Ranking 4 shapes of H₆⁵⁺

Shape I: Sites 1–6 are fixed in the xy plane at (0,1), (2,1), (3,0), (3,2), (4,3) and (5,2), with x in units of 0.55 and y in units of 0.55√3.
Shape II: Sites 1–6 are fixed in the xy plane at (0,1), (2,1), (3,0), (4,1), (6,1) and (8,1), with x in units of 0.55 and y in units of 0.55√3.
Shape III: Sites 1–6 are fixed in the xy plane at (0,0), (0,2), (1,1), (3,1), (5,1) and (7,1), with x in units of 0.55 and y in units of 0.55√3.
Shape IV: Sites 1–6 are fixed in the xy plane at (0,1), (1,0), (1,2), (3,2), (5,2) and (6,1), with x in units of 0.55 and y in units of 0.55√3.
Each site holds a proton. An electron in ℝ³ has H = −½Δ − Σ Zᵢ/rᵢ in atomic units, Zᵢ being the 6 charges and rᵢ its distances to them. How do I, II, III and IV rank by the ground energy E, and by E + U with the nuclear repulsion U?

Bounds are rounded outwards (lower ones down, upper ones up). Differences and the percentage come from the printed bounds.

First, each one's point group, its repulsion, and the upper bound from an atomic orbital exp(−Zᵢrᵢ) on the best site:
I (Cs): U = 6/1.1 + 4/√3.63 + 2/2.2 + 3/√8.47 is in [9.49390, 9.49391]. Site 4 feels the potential 3/1.1 + 2/1.91 ≈ 3.77, and gives E ≤ −3.57.
II (Cs): U = 6/1.1 + 2/√3.63 + 3/2.2 + 1/√8.47 + 2/3.3 + 1/4.4 is in [9.04484, 9.04485]. Site 4 feels the potential 3/1.1 + 2/2.2 ≈ 3.64, and gives E ≤ −3.46.
III (C₂v): U = 5/1.1 + 3/√3.63 + 2/2.2 + 2/√8.47 + 1/3.3 + 2/√15.73 is in [8.52364, 8.52365]. Site 3 feels the potential 3/1.1 + 1/2.2 + 1/3.3 ≈ 3.48, and gives E ≤ −3.33.
IV (Cs): U = 5/1.1 + 3/√3.63 + 2/2.2 + 4/√8.47 + 1/3.3 is in [8.70658, 8.70659]. Site 4 feels the potential 2/1.1 + 2/1.91 + 1/2.2 ≈ 3.32, and gives E ≤ −3.31.

By Lieb's monotonicity theorem, E can't fall if none of the 15 distances shrinks.
E(I) ≤ E(III): sending I's sites 1–6 to III's 1, 3, 2, 4, 5, 6 stretches R₁₆ from 2.91 to 3.97, R₂₆ from 1.91 to 3.3, R₃₆ from 2.2 to 3.97 and R₄₆ from 1.1 to 2.2.

Write E = −k²/2. Relative to −½Δ + k²/2, each k/rᵢ has the eigenvalue 1/n on the nth shell of Sturmians (hydrogen orbitals with exponent k) about its site. Raising these to 1/(N+1) past shell N can only strengthen the attraction, and dropping them only weaken it, so finite matrices enclose E (Birman–Schwinger). The table has these enclosures, and how many of the 6 pairs they order.
N | I | II | III | IV | by E | by E+U | time
2 | [−4.66, −2.95] | [−4.65, −2.85] | [−4.48, −2.62] | [−4.45, −2.63] | 0 | 0 | 60 ms
4 | [−4.21, −4.00] | [−4.12, −3.75] | [−3.90, −3.53] | [−3.87, −3.58] | 2 | 2 | 80 ms
6 | [−4.170, −4.131] | [−4.055, −3.986] | [−3.832, −3.753] | [−3.819, −3.767] | 5 | 6 | 0.2 s
8 | [−4.164, −4.149] | [−4.045, −4.023] | [−3.821, −3.795] | [−3.811, −3.791] | 5 | 6 | 0.6 s
10 | [−4.1611, −4.1540] | [−4.0420, −4.0321] | [−3.817, −3.805] | [−3.8073, −3.7982] | 5 | 6 | 2.5 s

N = 10 leaves open III/IV in E. The ground state is invariant under its point group, and the same shells give a floor ρ under the second invariant level. So an invariant Gaussian trial function with variance σ² has Temple's E ≥ ⟨H⟩ − σ²/(ρ − ⟨H⟩).
III: 322 functions (13 s) give E ≤ ⟨H⟩ ≤ −3.812886 and σ² ≤ 7.60×10⁻⁵; with ρ = −3.16, E(III) ≥ −3.812886 − 7.60×10⁻⁵/0.652886 ≥ −3.81301.
IV: 492 functions (17 s) give E ≤ ⟨H⟩ ≤ −3.803999 and σ² ≤ 8.78×10⁻⁵; with ρ = −3.23, E(IV) ≥ −3.803999 − 8.78×10⁻⁵/0.573999 ≥ −3.80416.

With the best bounds above, the differences in E are II − I in [0.112, 0.129], III − II in [0.219, 0.230] and IV − III in [0.00872, 0.00902]. So I < II < III < IV. The widest enclosure is 2.8% of the least difference between I and IV, 0.34984. Despite a smaller U, III binds the electron better than IV. The differences in E + U are IV − III in [0.19165, 0.19197], II − IV in [0.100, 0.111] and I − II in [0.320, 0.338]. So III < IV < II < I.